Free energy of the spin-½ XY model in a field on the simple cubic lattice with two types of bond at T = 5

The infinite simple cubic lattice has sites A and B in each cell (x,y,z). With a bare letter meaning cell 0, the bonds of type 1 are the translates of A–A(0,0,1), A–B, A–B(−1,0,0) and B–B(0,1,0); those of type 2 are the translates of A–A(0,1,0) and B–B(0,0,1). Each site has Pauli matrices X, Y, Z, and H is the sum of −XᵢXⱼ − YᵢYⱼ over bonds of type 1, (1/2) XᵢXⱼ + (1/2) YᵢYⱼ over bonds of type 2 and −3 Zᵢ over sites. Bound f = −T ln tr e^(−H/T) per site.

Bounds are rounded outwards (lower ones down, upper ones up). Gaps and their scale Δ come from the printed numbers, and Δ is rounded up.

Cover the lattice with copies of a tile of N sites. The product of their Gibbs states gives Nf ≤ −T ln tr e^(−H_tile/T) + ⟨cut bonds⟩ (Gibbs–Bogoliubov). For a lower bound, put bonds related by H's symmetries in one class, and divide each coupling in the tile by the share of its class that the tiles keep. H is then the mean of that tiling's symmetric images, and as f is concave in H, Nf is at least the scaled tile's free energy.

The tile 1 = A, 2 = B has these levels, with Sᶻ = ΣZᵢ/2.
Sᶻ = 0: on ↑↓, ↓↑, [0, −2; −2, 0] gives −2, 2
Sᶻ = ±1: 0
These are without the field, which adds −6 Sᶻ.
The trace is e^(6/5) + e^(2/5) + e^(−2/5) + e^(−6/5) ≈ 5.7835, and the cut bonds average zero, so f ≤ −4.3875. It lacks a class of bond, and so gives no lower bound.

The tile 1 = A(0,0,−1), 2 = B(0,0,−1), 3 = A, 4 = B, repeated by (1,0,0), (0,1,0) and (0,0,2), has these levels.
Sᶻ = 0: on ↑↑↓↓, ↑↓↑↓, ↑↓↓↑, ↓↑↑↓, ↓↑↓↑, ↓↓↑↑, [0, 0, 1, −2, 0, 0; 0, 0, −2, −2, 0, 0; 1, −2, 0, 0, −2, −2; −2, −2, 0, 0, −2, 1; 0, 0, −2, −2, 0, 0; 0, 0, −2, 1, 0, 0] gives −√17, −3, 0 (×2), 3, √17
Sᶻ = ±1: on ↑↑↑↓, ↑↑↓↑, ↑↓↑↑, ↓↑↑↑, [0, −2, 1, 0; −2, 0, 0, −2; 1, 0, 0, −2; 0, −2, −2, 0] gives −3, −2, 2, 3
Sᶻ = ±2: 0
These are without the field, which adds −6 Sᶻ.
The trace is e^(12/5) + e^(9/5) + e^(8/5) + e^(0.82) + e^(4/5) + … ≈ 34.62, so f ≤ −4.4305. Scaling 1–2, 3–4 by 2 and 1–3, 2–4 by 4 makes the trace e^(3.04) + 2e^(12/5) + e^(2.24) + e^(1.79) + e^(0.64) + … ≈ 65.35, so f ≥ −5.2247.

These are the bounds from the tiles found to keep the most squared coupling, with times that leave out that search.
N | bonds kept | f ≥ | f ≤ | time
2 | 1 of 6 | – | −4.3875 | <0.01 s
4 | 4 of 12 | −5.2247 | −4.4305 | 0.01 s
6 | 7 of 18 | −5.0673 | −4.4448 | 0.02 s
8 | 12 of 24 | −4.9200 | −4.4741 | 0.04 s
10 | 13 of 30 | −4.9998 | −4.4775 | 0.2 s
12 | 20 of 36 | −4.8735 | −4.4885 | 3 s

Now order the sites by z, then y, then x, then letter. Give each a shield, a few earlier sites, and let h be its bonds to earlier sites plus its field. By strong subadditivity, f is at least the mean over sites of ⟨h⟩ − T[S(site and shield) − S(shield)]. Each term alone is at least −T ln λmax(R), where R is e^(−h/T) traced over the site.
A has the earlier neighbours B(−1,0,0), A(0,−1,0), A(0,0,−1), and R has eigenvalues 2.388, 2.396, 2.478, 2.526, 2.530, 2.606, 2.799, 2.818. Its shield then grows by B(0,−1,0), A(0,1,−1).
B has the earlier neighbours A, B(0,−1,0), B(0,0,−1), and R has eigenvalues 2.388, 2.396, 2.478, 2.526, 2.530, 2.606, 2.799, 2.818. Its shield then grows by A(1,0,−1), A(1,−1,0).
So −(5/2) ln(2.818 × 2.818) gives f ≥ −5.19. The Markov entropy decomposition instead minimizes that mean over density matrices that agree wherever their images under H's symmetries overlap, with shields grown to k sites. Its gap to the best tiling's f ≤ −4.4885 is given relative to Δ = 1.19, the most that the best lower bound lets f lie below −T ln 2.
k | unknown averages | f ≥ | gap/Δ | time
3 | 38 | −4.7057 | 18% | 0.2 s
4 | 131 | −4.6973 | 18% | 0.7 s
5 | 873 | −4.6481 | 13% | 8 s

These are some uncertified averages in the density matrices that attain those bounds, with a dash where none of them holds the sites.
average | k = 3 | k = 4 | k = 5
⟨XX⟩ on A, A(0,0,1) | 0.178 | 0.169 | 0.156
⟨XX⟩ on A, B | 0.149 | 0.142 | 0.143
⟨XX⟩ on A, A(0,1,0) | −0.124 | −0.138 | −0.080
⟨Z⟩ on A | 0.466 | 0.467 | 0.474
⟨XX⟩ on A, B(0,−1,0) | 0.076 | 0.027 | 0.031
⟨XX⟩ on B(−1,0,0), B(0,−1,0) | – | 0.216 | 0.205
⟨XX⟩ on A(0,−1,0), A(0,0,−1) | −0.396 | −0.421 | −0.077
⟨XX⟩ on A(0,0,−1), B(0,−1,0) | – | −0.062 | −0.019

With translations as the only lattice symmetry, k = 4 gives −4.7250. For comparison, the high-temperature series −T ln 2 − (27/4)T⁻¹ + (1009/32)T⁻³ is no bound. It is set beside the bounds on f here.
T | k = 4 ≥ | tiles ≤ | series
20 | −14.217 | −14.147 | −14.197
10 | −7.617 | −7.486 | −7.575
5 | −4.698 | −4.488 | −4.563
5/2 | −3.633 | −3.376 | −2.415
5/4 | −3.319 | −3.068 | 9.878